The minimal polynomial of five Pauli strings on two qubits

Each site has a spin ½ with Pauli matrices X, Y, Z, and a string is a product of these. Without writing a matrix, find the lowest eigenvalue E₀ of
  (a) H = Z₂ + Y₁X₂ + Z₁Z₂ + X₁Y₂ + Z₁Y₂
  (b) H = −2Z₂ + 2Y₁X₂ + Z₁Z₂ − 3X₁Y₂ + 2Z₁Y₂

Bounds are rounded outwards (lower ones down, upper ones up). Percentages come from the rounded numbers as printed, and are rounded up.

(a) In H², only commuting pairs leave cross terms:
  2(Z₂)(Z₁Z₂) = 2Z₁
  2(Y₁X₂)(Z₁Z₂) = 2X₁Y₂
  2(Y₁X₂)(X₁Y₂) = 2Z₁Z₂
  2(Y₁X₂)(Z₁Y₂) = −2X₁Z₂
  2(Z₁Z₂)(X₁Y₂) = 2Y₁X₂
Multiplying on,
  H² = 5 + 2Z₁ + 2X₁Y₂ + 2Z₁Z₂ − 2X₁Z₂ + 2Y₁X₂
  H³ = 6 + 7Z₂ + 11Y₁X₂ + 11Z₁Z₂ + 9X₁Y₂ + 7Z₁Y₂ + 2Y₂ + 2Z₁ − 2X₁ − 2X₁Z₂
  H⁴ = 45 + 20Z₁ + 28X₁Y₂ + 28Z₁Z₂ − 20X₁Z₂ + 28Y₁X₂ + 8Z₂ + 8Z₁Y₂

Try H⁴ = a + bH + cH² + dH³. Four of the coefficients require
  Y₂: 2d = 0
  Z₂: b + 7d = 8
  Z₁: 2c + 2d = 20
  constant: a + 5c + 6d = 45
The only solution is a = −5, b = 8, c = 10, d = 0, and it fits every string. No lower degree works, so the eigenvalues are exactly the roots of x⁴ − 10x² − 8x + 5 = (x² − 2x − 5)(x² + 2x − 1). The factor x² + 2x − 1 first vanishes at −1 − √2 ≈ −2.41 and x² − 2x − 5 first vanishes at 1 − √6 ≈ −1.45. The lowest root is −1 − √2 ≈ −2.4142.

Dividing out that root leaves q(x) = x³ + (−1 − √2)x² + (−7 + 2√2)x − 5 + 5√2, with q(E₀) = −16, and the projector on the lowest level is
  q(H)/q(E₀) = (1/4)[1 − (√2/2)Z₂ − (1/2)Y₁X₂ − (1/2)Z₁Z₂ − (√2/2)Z₁Y₂ + (√2/2)Z₁ − (√2/2)X₁Z₂ − (1/2)Y₂ + (1/2)X₁].
Its trace is 4·(1/4) = 1, the number of ground states, and each coefficient in the bracket is that string's mean over them. As a check, ⟨H⟩ = −√2/2 − 1/2 − 1/2 − √2/2 = −1 − √2.

(b) The cross terms are
  2(−2Z₂)(Z₁Z₂) = −4Z₁
  2(2Y₁X₂)(Z₁Z₂) = 4X₁Y₂
  2(2Y₁X₂)(−3X₁Y₂) = −12Z₁Z₂
  2(2Y₁X₂)(2Z₁Y₂) = −8X₁Z₂
  2(Z₁Z₂)(−3X₁Y₂) = −6Y₁X₂
Multiplying on,
  H² = 22 − 4Z₁ + 4X₁Y₂ − 12Z₁Z₂ − 8X₁Z₂ − 6Y₁X₂
  H³ = −36 − 48Z₂ + 100Y₁X₂ + 56Z₁Z₂ − 96X₁Y₂ + 60Z₁Y₂ − 8Y₂ + 24Z₁ + 16X₁ + 12X₁Z₂
  H⁴ = 760 − 176Z₁ + 320X₁Y₂ − 576Z₁Z₂ − 352X₁Z₂ − 360Y₁X₂ + 96Z₂ − 96Z₁Y₂

Try H⁴ = a + bH + cH² + dH³. Four of the coefficients require
  Y₂: −8d = 0
  Z₂: −2b − 48d = 96
  Z₁: −4c + 24d = −176
  constant: a + 22c − 36d = 760
The only solution is a = −208, b = −48, c = 44, d = 0, which fits every string and gives x⁴ − 44x² + 48x + 208. At x = −6.83 − u, it is u⁴ + 27.32u³ + 235.8934u² + 625.40…u + 3.72…, which has no zero for u ≥ 0, and at x = −6.82 it has the other sign, about −2.50. So the lowest root lies between −6.83 and −6.82.

For comparison, take the state (unnormalized, with Z = 1 on ↑):
  |↑↑⟩ − 4i|↑↓⟩ − 6|↓↑⟩ − i|↓↓⟩ on sites 1 and 2, with ⟨Z₂⟩ = 10/27, ⟨X₁Y₂⟩ = 23/27, ⟨Y₁X₂⟩ = ⟨Z₁Z₂⟩ = −25/27, ⟨Z₁Y₂⟩ = −10/27
This gives ⟨H⟩ = −2·(10/27) + 2·(−25/27) − 25/27 − 3·(23/27) + 2·(−10/27) = −184/27 ≤ −6.8148. So −6.83 ≤ E₀ ≤ −6.82, and that state misses at most 0.23% of E₀.